A one-dimensional mixture of two Bose gases and two Fermi gases with contact repulsion

Spinless particles fill an infinite line, with ħ = 1, total density 1 and pair potentials λc δ(x − x′). We bound the ground-state energy per particle, E, at λ = 0.02, 0.2, 0.5 and 5.

Species | Density | Mass | c with A | c with B | c with C | c with D
A (boson) | 0.1 | 1 | 5 | 2 | 1 | 1
B (boson) | 0.5 | 0.5 | 2 | 4 | 4 | 1
C (fermion) | 0.1 | 0.5 | 1 | 4 | – | 1
D (fermion) | 0.3 | 1 | 1 | 1 | 1 | –

Bounds on E and e(γ) are rounded outwards (lower ones down, upper ones up). Gaps come from the printed numbers.

A Lieb–Liniger gas of density n, inverse mass μ and coupling g has the energy density μn³e(γ)/2, with γ = g/(μn). Here e rises from γ at weak coupling to π²/3, and is enclosed from its integral equation, at the unrounded γ. The lowest state of any symmetry is bosonic, so this is a lower bound for any set of species that share μ and g. Split H into such pieces, where the μ's of those that hold a species add to at most its 1/mass, and the g's of those that hold a pair to at most its λc. The pieces' energies add to a lower bound. Like fermions never meet, so their coupling counts as ∞.

λ | Piece | n | μ | g | γ | e(γ) ≥ | Energy
0.02 | ABCD | 1 | 0.03 | 0.02 | 0.667 | 0.4640 | 0.00696
0.02 | AB | 0.6 | 0.72 | 0.02 | 0.0463 | 0.04220 | 0.00328
0.02 | BC | 0.6 | 0.36 | 0.04 | 0.185 | 0.1535 | 0.00597
0.02 | A | 0.1 | 0.25 | 0.06 | 2.40 | 1.181 | 0.00015
0.02 | C | 0.1 | 1.61 | ∞ | ∞ | 3.289 | 0.00265
0.02 | D | 0.3 | 0.97 | ∞ | ∞ | 3.289 | 0.04307
So E ≥ 0.0620. Unused coupling: BC 0.02.
0.2 | ABCD | 1 | 0.26 | 0.2 | 0.769 | 0.52064 | 0.06768
0.2 | AB | 0.6 | 0.61 | 0.2 | 0.546 | 0.39413 | 0.02597
0.2 | BC | 0.6 | 1.13 | 0.4 | 0.590 | 0.41992 | 0.05125
0.2 | A | 0.1 | 0.13 | 0.6 | 46.2 | 3.0228 | 0.00020
0.2 | C | 0.1 | 0.61 | ∞ | ∞ | 3.2898 | 0.00100
0.2 | D | 0.3 | 0.74 | ∞ | ∞ | 3.2898 | 0.03287
So E ≥ 0.178. Unused coupling: BC 0.2.
0.5 | ABCD | 1 | 0.49 | 0.5 | 1.02 | 0.6490 | 0.1590
0.5 | AB | 0.6 | 0.505 | 0.5 | 1.65 | 0.9219 | 0.0503
0.5 | BC | 0.6 | 1.005 | 1 | 1.66 | 0.9251 | 0.1004
0.5 | A | 0.1 | 0.005 | 1.5 | 3000 | 3.285 | 8×10⁻⁶
0.5 | C | 0.1 | 0.505 | ∞ | ∞ | 3.289 | 0.0008
0.5 | D | 0.3 | 0.51 | ∞ | ∞ | 3.289 | 0.0226
So E ≥ 0.333. Unused coupling: BC 0.5.
5 | ABCD | 1 | 1 | 5 | 5.00 | 1.768 | 0.884
5 | BC | 0.6 | 1 | 15 | 25.0 | 2.823 | 0.305
So E ≥ 1.18. Unused coupling: AA 20, AB 5.

From above, a group of species shares one Lieb–Liniger wavefunction, with μ averaged over its particles and g over its pairs. Groups that overlap are independent, and add the mean field λc n n′ for each two of their species. Separate domains divide the line; n is then the density inside one, and its energy is weighted by its share.

λ | Group | Domain (share) | n | μ | g | γ | e(γ) ≤ | Energy
0.02 | A | 1 (1) | 0.1 | 1 | 0.1 | 1.00 | 0.6393 | 0.00032
0.02 | B | 1 (1) | 0.5 | 2 | 0.08 | 0.0800 | 0.07082 | 0.00885
0.02 | C | 1 (1) | 0.1 | 2 | ∞ | ∞ | 3.290 | 0.00329
0.02 | D | 1 (1) | 0.3 | 1 | ∞ | ∞ | 3.290 | 0.04442
Mean field adds 0.01040, so E ≤ 0.0673.
0.2 | AB | 1 (1) | 0.6 | 11/6 | 25/36 | 0.631 | 0.4440 | 0.0879
0.2 | C | 1 (1) | 0.1 | 2 | ∞ | ∞ | 3.290 | 0.0033
0.2 | D | 1 (1) | 0.3 | 1 | ∞ | ∞ | 3.290 | 0.0444
Mean field adds 0.0840, so E ≤ 0.220.
0.5 | AB | 1 (1) | 0.6 | 11/6 | 125/72 | 1.58 | 0.8938 | 0.1770
0.5 | C | 1 (1) | 0.1 | 2 | ∞ | ∞ | 3.290 | 0.0033
0.5 | D | 1 (1) | 0.3 | 1 | ∞ | ∞ | 3.290 | 0.0444
Mean field adds 0.2100, so E ≤ 0.435.
5 | A | 1 (0.2) | 0.5 | 1 | 25 | 50.0 | 3.043 | 0.038
5 | C | 1 (0.2) | 0.5 | 2 | ∞ | ∞ | 3.290 | 0.082
5 | B | 2 (0.8) | 0.625 | 2 | 20 | 16.0 | 2.609 | 0.510
5 | D | 2 (0.8) | 0.375 | 1 | ∞ | ∞ | 3.290 | 0.069
Mean field adds 1.188, so E ≤ 1.89.

Method | λ = 0.02 | λ = 0.2 | λ = 0.5 | λ = 5
E ≥, pieces of one species (0.04 s per λ) | 0.0568 | 0.115 | 0.180 | 0.38
E ≥, pieces of up to two species (0.1 s) | 0.0602 | 0.157 | 0.281 | 0.82
E ≥, pieces of up to three species (0.2 s) | 0.0619 | 0.176 | 0.325 | 1.05
E ≥, pieces of up to four species (0.2 s) | 0.0620 | 0.178 | 0.333 | 1.18
E ≤, all independent | 0.0673 | 0.221 | 0.441 | 2.99
E ≤, one group | 2.6319 | 2.632 | 2.632 | 2.64
E ≤, all apart | 0.2683 | 0.639 | 0.964 | 2.09
E ≤, best grouping | 0.0673 | 0.220 | 0.435 | 1.89
best gap/upper bound | 7.9% | 19% | 23% | 38%